Six pairs in 12 random-matrix levels, with a repulsion that is offset near the Fermi level

A grain has 12 twofold levels at ε₁, …, ε₁₂ = 0, 1.6, 2.4, 2.6, 3.8, 4.8, 6.3, 7.2, 8.5, 9.2, 9.9, 11. With b_i† creating a pair in level i and n_i = b_i†b_i = 0 or 1, H = Σ 2ε_i n_i − Σ G_ij b_i†b_j, where G_ij = 0 if both i and j lie in 5…8, and −1.6 otherwise. Bound the lowest energy E of 12 electrons that are all paired (924 states).

Bounds are rounded outwards (lower ones down, upper ones up). Gaps come from the printed numbers.

The best single filling of six levels gives E ≤ 30.4 + 6.4 = 36.8. Second-order perturbation theory lowers that by 1.6²/5.8 + 1.6²/6.2 + 1.6²/7.6 + 1.6²/7.8 + … (32 terms) ≈ 6.890, to 29.910, which the bounds below show to be under E. ⟨H⟩ is linear in the positive matrix P_ij = ⟨b_i†b_j⟩ of trace 6, and a single pair's energies are ≥ 0.36, 3.28, 4.45, 5.04, …, so E ≥ 6·0.36 = 2.16. Yang's cap of 6·7/12 = 7/2 on P's eigenvalues gives E ≥ (7/2)·0.36 + (5/2)·3.28 ≥ 9.46.

Projected BCS gives E ≤ 34.042 and diagonalization gives E ≤ 32.308, a gain of 4.492 on the single filling, and gaps are shares of that. Minimizing ⟨H⟩ under more and more conditions that every state obeys (⪰ 0 marks a Gram matrix) gives lower bounds:
(1) P ⪰ 0, ⟨n_i⟩ ≤ 1 and Σ⟨n_i⟩ = 6 (78 moments, 30 ms): E ≥ 19.905, gap 276%. This optimum has |P(5,6)| = 1.00, above √((1 − ⟨n₅⟩)(1 − ⟨n₆⟩)) = √((1 − 1.00)(1 − 1.00)), which (2) forbids.
(2) Holes, ⟨b_i b_j†⟩ ⪰ 0 (78 moments, 40 ms): E ≥ 31.261, gap 23%.
(3) Positive density matrices for all 66 sets of two levels (144 moments, 0.2 s): E ≥ 31.261, no gain to these digits.
(4) ⟨n_i n_j⟩ ⪰ 0 and Σ_j ⟨n_i n_j⟩ = 6⟨n_i⟩ (144 moments, 0.2 s): E ≥ 31.669, gap 14%. This optimum violates (5), with the eigenvalue −0.032 at k = 6.
(5) The 24 matrices ⟨m b_i†b_j + (1 − m) b_j b_i†⟩ ⪰ 0, with m = n_k or 1 − n_k and i, j ≠ k (144 moments, 0.3 s): E ≥ 31.717, gap 13%.
(6) Both halves of (5) separately, with Σ_(k≠i,j) ⟨n_k b_i†b_j⟩ = 5 P_ij for i ≠ j (804 moments, 0.8 s): E ≥ 32.029, gap 6.2%.
At (5), dropping (2) gives 31.357, (3) gives 31.333 and (4) gives 31.703.

Some of the moments at some of these optima (uncertified), beside the trial states':
optimum | (1) | (2) | (4) | (6) | projected BCS | diagonalization
⟨n₁⟩ | 1.00 | 0.97 | 0.97 | 0.97 | 0.98 | 0.98
⟨n₃⟩ | 1.00 | 0.90 | 0.92 | 0.93 | 0.98 | 0.94
⟨n₄⟩ | 0.17 | 0.88 | 0.92 | 0.92 | 0.97 | 0.94
⟨n₅⟩ | 1.00 | 0.71 | 0.85 | 0.86 | 0.99 | 0.89
⟨n₆⟩ | 1.00 | 0.54 | 0.79 | 0.78 | 0.99 | 0.80
⟨n₇⟩ | 0.50 | 0.44 | 0.26 | 0.26 | 0.02 | 0.24
⟨n₈⟩ | 0.33 | 0.41 | 0.18 | 0.17 | 0.02 | 0.15
⟨n₉⟩ | 0.00 | 0.08 | 0.06 | 0.05 | 0.02 | 0.04
⟨n₁₀⟩ | 0.00 | 0.06 | 0.04 | 0.04 | 0.02 | 0.03
⟨n₁₂⟩ | 0.00 | 0.03 | 0.03 | 0.02 | 0.01 | 0.02
P(6,1) | −0.96 | −0.10 | −0.04 | −0.04 | 0.01 | −0.04
P(6,5) | 1.00 | 0.36 | 0.18 | 0.16 | 0.01 | 0.13
P(6,7) | 0.71 | 0.48 | 0.32 | 0.29 | −0.05 | 0.27
P(6,8) | 0.57 | 0.46 | 0.26 | 0.24 | −0.04 | 0.20
P(6,12) | 0.00 | −0.10 | −0.10 | −0.08 | −0.04 | −0.08
P's top eigenvalue | 5.77 | 2.28 | 1.66 | 1.58 | 1.17 | 1.46

In all, E is 32.029 to 32.308, with the lower bound from step (6), whose own certificate isn't printed. Other sectors are bounded by separate runs of step (6) and of the trial states. A single electron added to level 7 blocks it and brings ε = 6.3, for an energy of 39.834 to 39.907, while 6 pairs have 32.029 to 32.308 and 7 have 44.847 to 45.012. The first minus the mean of the other two, an odd–even difference, is 1.174 to 1.469, so an unpaired electron in this level costs energy.